Band bottom of a hexagonal array of quantum dots with space group P3̄m1

A particle in the infinite continuum has H = −∇²/(4π²) + V. The cell is spanned by two unit vectors 120° apart and a perpendicular one of length 1.6. With centres in fractional coordinates, V = −1.5 in balls of radius 0.33 centred at (1/3, 2/3, 0.3) and (2/3, 1/3, 0.7); and V = 0 elsewhere. Bound its least energy E₀.

Bounds are rounded outwards (lower ones down, upper ones up), and each term in a sum's upper bound is rounded up. Percentage widths come from the printed numbers.

The balls fill f = 2×(4π/3)×0.33³/(1.6×√3/2) ≈ 0.217275 of the cell. So ⟨V⟩ ≈ −0.32591, its variance is σ² ≈ 0.3826, and −1.5 ≤ E₀ ≤ −0.325. Wave vectors are listed in the reciprocal basis, so exp(2πi G·r) is periodic for integers G = (h, j, l), and |G|² = (4/3)[h² + hj + j² + (75/256)l²]. The ground state is periodic, and every wave but the constant has kinetic energy t = |G|² ≥ 0.390625. Temple's bound fails, since 0.390625 − 1.5 doesn't exceed ⟨V⟩. Capping all those t at 0.390625 lowers H to 0.390625 + V minus 0.390625 times the projector on the constant. So E is a lower bound if 0.390625 + V − E is positive, with harmonic mean at least 0.390625. At E = −1.215 that mean is 1/(0.217275/0.105625 + 0.782725/1.605625) ≈ 0.3930.

The Fourier coefficients are V(G) = V f F S, where F = 3(sin x − x cos x)/x³ at x = 2π|G| × radius, and S is the mean of exp(−2πi G·r) over the centres. Let w sum |V(G)|² over a set of equivalent G, so that by Parseval the w total σ². Off the constant, H ≥ t − 1.5, so by the Schur complement any E below −1.109375 with Σ w/(t − 1.5 − E) ≤ ⟨V⟩ − E is a lower bound. Try E = −1.135, with F and w calculated from unrounded values:

G | count | t | x | F | S | w | w/(t − 0.365) ≤
(0, 0, 1) | 2 | 25/64 | 1.30 | 0.842 | −0.309 | 0.014376 | 0.5611
(1, 0, 0) | 6 | 4/3 | 2.39 | 0.532 | −0.5 | 0.04517 | 0.0467
(0, 0, 2) | 2 | 1.5625 | 2.59 | 0.471 | −0.809 | 0.03082 | 0.0258
(1, 0, 1) | 6 | 331/192 | 2.72 | 0.430 | −0.669 | 0.05282 | 0.0389
(0, 1, 1) | 6 | 331/192 | 2.72 | 0.430 | 0.978 | 0.1129 | 0.0831
(1, 0, 2) | 6 | 139/48 | 3.53 | 0.197 | 0.914 | 0.02073 | 0.0082
(0, 1, 2) | 6 | 139/48 | 3.53 | 0.197 | −0.105 | 0.000271 | 0.0002
(0, 0, 3) | 2 | 225/64 | 3.89 | 0.111 | 0.809 | 0.00172 | 0.0006

The remaining 0.1038, or 27% of σ², has t ≥ 4 and adds at most 0.0286. The total, 0.7932, is under ⟨V⟩ − E ≥ 0.8090, so E₀ ≥ −1.135, which beats −1.215.

In real space, cut out a ball of radius 0.43 around each dot, with a free (Neumann) wall, which can only lower the energy. These don't overlap, and H ≥ 0 between them. At E = −0.817 the radial solution sin(qr)/r has q ≈ 5.193, no node, and u′/u ≈ −3.777 at r = 0.33. The outer solution, with decay rate 5.679 and no slope at the wall, has the lower value −3.781 there. Joined, they make a positive u with Hu ≥ Eu, so E₀ ≥ −0.817, which is better than −1.135.

Now keep all waves below t = Λ, and write [g] for a function's matrix in them. Schur's bound subtracts ([V²] − [V]²)/(Λ − 1.5 − E) from [V]. Capping the kinetic energy at Λ replaces [V] by [1/(Λ + V − E)]⁻¹ − Λ + E, since a positive g is at least [1/g]⁻¹. Either way, E is a lower bound if t plus that matrix has no eigenvalue below E.

waves | Λ | Ritz (upper) | Schur | capped | width/(⟨V⟩ − E₀) | time
1 | 0.391 | −0.32 | −1.45 | −1.22 | 334% | 4 ms
23 | 2.90 | −0.556 | −0.676 | −0.638 | 30% | 5 ms
43 | 4.39 | −0.587 | −0.626 | −0.619 | 12% | 7 ms
135 | 8.85 | −0.590 | −0.606 | −0.604 | 5.2% | 24 ms
391 | 52/3 | −0.5943 | −0.5990 | −0.5988 | 1.7% | 0.2 s
989 | 31.1 | −0.5953 | −0.5972 | −0.5972 | 0.71% | 1.9 s

So −0.5972 ≤ E₀ ≤ −0.5953. The table's percentages take ⟨V⟩ − E₀ as 0.26939. From 135 waves on, the width falls about as Λ^−1.6. The Ritz state has kinetic energy 0.30, and 60% of its weight in the balls, which fill 22%.

Second-order perturbation theory has Σw/t ≈ 0.0368 + 0.0339 + 0.0197 + 0.0306 + 0.0655 + 0.0072 + 0.0001 + 0.0005, plus at most 0.0260. Its energy, in [−0.547, −0.520], is provably too high.

At other strengths:

V scaled by | ⟨V⟩ | capped, one wave | E₀ from 391 waves
−1 | 0.326 | 0.069 | [0.1913, 0.1933]
0.25 | −0.081 | −0.171 | [−0.0956, −0.0952]
1 | −0.326 | −1.215 | [−0.5988, −0.5943]
4 | −1.304 | −5.699 | [−4.455, −4.422]